Delsarte–Yudin bounds for 192 particles on the sphere S²³ with the Gaussian core exp(−3r²)

N = 192 classical particles lie on the unit sphere in ℝ²⁴, and r is the chord between two. The energy E sums exp(−3r²) over all 18336 pairs, and E₀ is its minimum.

Bounds are rounded outwards (lower ones down, upper ones up). Gaps come from the printed bounds.

With t = x·y = 1 − r²/2, a pair has f(t) = exp(6t − 6). The zonal polynomials of S²³ are P₁ = t, P₂ = (24t² − 1)/23, P₃ = (26t³ − 3t)/23, P₄ = (728t⁴ − 156t² + 3)/575, … By the addition theorem, each structure factor S_k = 1 + (1/96) Σ_pairs P_k(t) is a sum of squares. For h = Σ c_k P_k,
E = 18432 c₀ − 96 h(1) + Σ_pairs (f − h) + 96 Σ_(k≥1) c_k S_k,
so E₀ ≥ 18432 c₀ − 96 h(1) if h ≤ f and c₁, c₂, … ≥ 0.

Where should h touch f? The uniform moments are ⟨t^j⟩ = 0, 1/24, 0, 1/208, … If S₁ to S_m vanished, a particle's 191 partners would have Σ t^j = 192⟨t^j⟩ − 1 = −1, 7, −1, −1/13, … up to j = m. Rule m, the Gauss or Radau quadrature for these sums, puts w partners at each root t of a polynomial. As f's derivatives are nonnegative, its Hermite interpolant there is an h ≤ f. Each has c_k ≥ 0, and proves E₀ ≥ 96 Σ w f. The last column is the rule's own 1 + Σ w P_(m+1)(t), which no real configuration can make negative. All entries are calculated from the unrounded t and w.
m | polynomial | t (w) | f(t) | lower bound | S_(m+1)
1 | 191t + 1 | −0.005 (191) | 0.002402 | 44.0 | −7.3
2 | (t + 1)(95t − 3) | −1 (6.82), 0.032 (184.18) | 6.144×10⁻⁶, 0.002996 | 52.9 | −6.6
3 | 167t² + 23t − 6 | −0.271 (65.37), 0.133 (125.63) | 0.0004890, 0.005499 | 69.39 | 0.59
At m = 4 the rule needs w = −0.76 at t = −1. Rule 3 has S₅ = 1.3, S₆ = 1.1, S₇ = 0.91, S₈ = 0.97, S₉ = 1.0, and nothing negative up to k = 16, so by duality those degrees add nothing.

For an explicit h of degree 3, round the nodes to −0.25, −0.25, 0.15, 0.15 (doubled where h is tangent). Calculated unrounded and shown to 6 decimals, f's divided differences are
order 0: 0.000553, 0.000553, 0.006097, 0.006097
order 1: 0.003319, 0.013859, 0.03658
order 2: 0.026352, 0.056803
order 3: 0.076129
h = 0.000553 + 0.003319(t + 0.25) + 0.026352(t + 0.25)² + 0.076129(t + 0.25)²(t − 0.15)
= 0.002316 + 0.015543t + 0.052997t² + 0.076129t³
= 0.004524 + 0.024327 P₁ + 0.050789 P₂ + 0.067345 P₃.
Here f − h = (t + 0.25)²(t − 0.15)² f⁽⁴⁾(ξ)/24 ≥ 0, h(1) = 0.146985 and E₀ ≥ 69.2.

The best of 65 numerical descents has, numerically, 192 inequivalent sites, with t from −0.481 to 0.266. Its verified energy gives 69.39 ≤ E₀ ≤ 70.88. Random positions average 94.29, so the correlation energy (the amount that the upper bound saves) is 23.41. Relative to the correlation energy, the gap is 115% at degree 1, 77% at 2 and 6.4% at 3.

Of the remaining gap of 1.49, Σ (f − h) supplies 92.1% (all shares are uncertified, and from unrounded values). Here the trial's pairs are assigned to the relaxed optimum's nearest shell in t:
r | partners, relaxed | partners, trial | share of gap
1.317 | 126 | 126.3 | 57.2%
1.594 | 65.4 | 64.7 | 34.9%
The S_k supply 7.9%. Forbidding P_k at degree 3 adds the last column to the relative gap. A 0 means zero within the solvers' tolerance.
k | c_k | relaxed S_k | trial S_k | share of gap | loss
1 | 0.0236 | 0 | 1.9×10⁻⁶ | under 0.1% | 274%
2 | 0.0492 | 0 | 0.0011 | 0.4% | 108%
3 | 0.0603 | 0 | 0.019 | 7.5% | 70%